A ground-state bootstrap for a spin-½ chain with XZX, YY and Z terms

Each site n ∈ ℤ has a spin ½, with Pauli matrices Xₙ, Yₙ, Zₙ, and

H = Σₙ [−XₙZₙ₊₁Xₙ₊₂ + 0.5 YₙYₙ₊₁ − Zₙ].

Without a trial state, bound ⟨XₙZₙ₊₁Xₙ₊₂⟩ and the energy per site, e, in every translation-invariant ground state.

Bounds are rounded outwards (lower ones down, upper ones up). Widths and percentages come from the printed bounds.

A ground state is stationary and no local operator A can lower its energy, so ⟨[H, A]⟩ = 0 and ⟨A†[H, A]⟩ ≥ 0. Here

[H, Xₙ] = 2i(−Yₙ − 0.5Yₙ₋₁Zₙ − 0.5ZₙYₙ₊₁ − Xₙ₋₁YₙXₙ₊₁),
[H, Yₙ] = 2i(Xₙ − Xₙ₋₂Zₙ₋₁Zₙ + Xₙ₋₁XₙXₙ₊₁ − ZₙZₙ₊₁Xₙ₊₂),
[H, Zₙ] = 2i(0.5Yₙ₋₁Xₙ + 0.5XₙYₙ₊₁ + Xₙ₋₂Zₙ₋₁Yₙ + YₙZₙ₊₁Xₙ₊₂).

A semidefinite program over locally translation-invariant density matrices on four spins gives only ⟨XₙZₙ₊₁Xₙ₊₂⟩ ≥ −1. Each line adds one equation, or the real part of one inequality, rescaled and with its strings translated to the origin. It was picked for its gain and brevity, from up to 12 violated ones tried at that step. Its value at the previous optimum and the program's new bound follow.
- A = X₁ + 2iY₁: ⟨5Z₁ − Y₁Y₂ − 4X₁X₃ + 13X₁Z₂X₃⟩ ≥ 4 (was −13.00), and now ⟨XₙZₙ₊₁Xₙ₊₂⟩ ≥ −0.114.
- A = Z₁ + Z₂ + 2Z₁Z₂: ⟨X₁X₂ − 6Y₁Y₂ + 8X₁X₃ + 20X₁Z₂X₃ − 2Y₁Y₂Z₃ − 2Z₁Y₂Y₃ + 4X₁Z₂X₃Z₄ + 4Z₁X₂Z₃X₄⟩ ≥ 0 (was −3.54), and now ⟨XₙZₙ₊₁Xₙ₊₂⟩ ≥ −0.086.
- A = X₁Y₂: ⟨Z₁ − 4X₁X₂ + 2Y₁Y₂ + Y₁Z₂Y₃ + 2X₁Z₂Z₃X₄⟩ = 0 (was −0.70), and now ⟨XₙZₙ₊₁Xₙ₊₂⟩ ≥ −0.081.
- A = Y₁ + 2iZ₁X₂ − 2Z₁Y₂: ⟨8Z₁ − 6Y₁Y₂ + 19X₁Z₂X₃ + 4Y₁Y₂Z₃ − Y₁Z₂Y₃ − 4X₁Z₂X₄ − 8X₁Z₂X₃Z₄ − 2X₁Z₂Z₃X₄⟩ ≥ 8 (was 6.53), and now ⟨XₙZₙ₊₁Xₙ₊₂⟩ ≥ −0.068.

Starting afresh from e ≤ 1.434:
- A = X₁Z₂ + iY₁Z₂: ⟨2Z₁ − 2Y₁Y₂ + 4X₁Z₂X₃ + Z₁Y₂Y₃ − 2Z₁X₂Z₃X₄⟩ ≥ 2 (was −5.68), and now e ≤ 0.225.
- A = X₁X₂ + iX₁Y₂ − Y₁Y₂: ⟨10Z₁ − 2Y₁Y₂ − 4Z₁Z₂ − 2X₁X₃ + 6X₁Z₂X₃ + Y₁Y₂Z₃ − 2Z₁X₂Z₃X₄⟩ ≥ 4 (was −5.45), and now e ≤ 0.047.
- A = Z₁ + 2Z₂ + 2Z₁Z₂: ⟨2X₁X₂ − 9Y₁Y₂ + 12X₁X₃ + 26X₁Z₂X₃ − 2Y₁Y₂Z₃ − 4Z₁Y₂Y₃ + 4X₁Z₂X₃Z₄ + 8Z₁X₂Z₃X₄⟩ ≥ 0 (was −18.72), and now e ≤ −0.116.
No short condition was found that clearly improves ⟨XₙZₙ₊₁Xₙ₊₂⟩ ≤ 1.

The state may be averaged over complex conjugation and over the Pauli strings that commute with H, which settles many equations. With the remaining ones that fit the window (for single strings A within it), and the inequalities of all A on k adjacent spins, the bounds are as follows. Widths are those of e, relative to the estimate |e| ≈ 1.35997 from the trial state below.

spins | k | equations | ⟨XₙZₙ₊₁Xₙ₊₂⟩ | e | width / |e| | time
3 | 1 | 0 | −0.098 to 1 | −1.620 to 0.045 | 122% | 0.06 s
4 | 2 | 2 | −0.020 to 1.000 | −1.434 to −0.512 | 68% | 0.09 s
5 | 3 | 12 | 0.202 to 0.898 | −1.427 to −0.995 | 32% | 0.5 s
6 | 3 | 56 | 0.209 to 0.892 | −1.385 to −1.035 | 26% | 8 s

A matrix-product state of bond dimension 32 has ⟨XₙZₙ₊₁Xₙ₊₂⟩ = 0.6502 and proves e ≤ −1.35997. On six spins:

conditions | ⟨XₙZₙ₊₁Xₙ₊₂⟩
equations only | −0.896 to 0.896
equations, k = 1 | 0.064 to 0.896
equations, k = 2 | 0.139 to 0.896
equations, k = 3 | 0.209 to 0.892
e ≤ −1.35997 only | 0.552 to 0.819
equations, k = 3, e ≤ −1.35997 | 0.621 to 0.738

The interval from commutators, of width 0.683, is 2.6 times wider than the one from the trial energy, of width 0.267. On six spins positivity alone gives e ≥ −1.385, and commutators add nothing to these digits. Without a trial state, the best bounds are 0.209 ≤ ⟨XₙZₙ₊₁Xₙ₊₂⟩ ≤ 0.892 and −1.385 ≤ e ≤ −1.035. They come from the first table's row for six spins. The programs' certificates are not printed.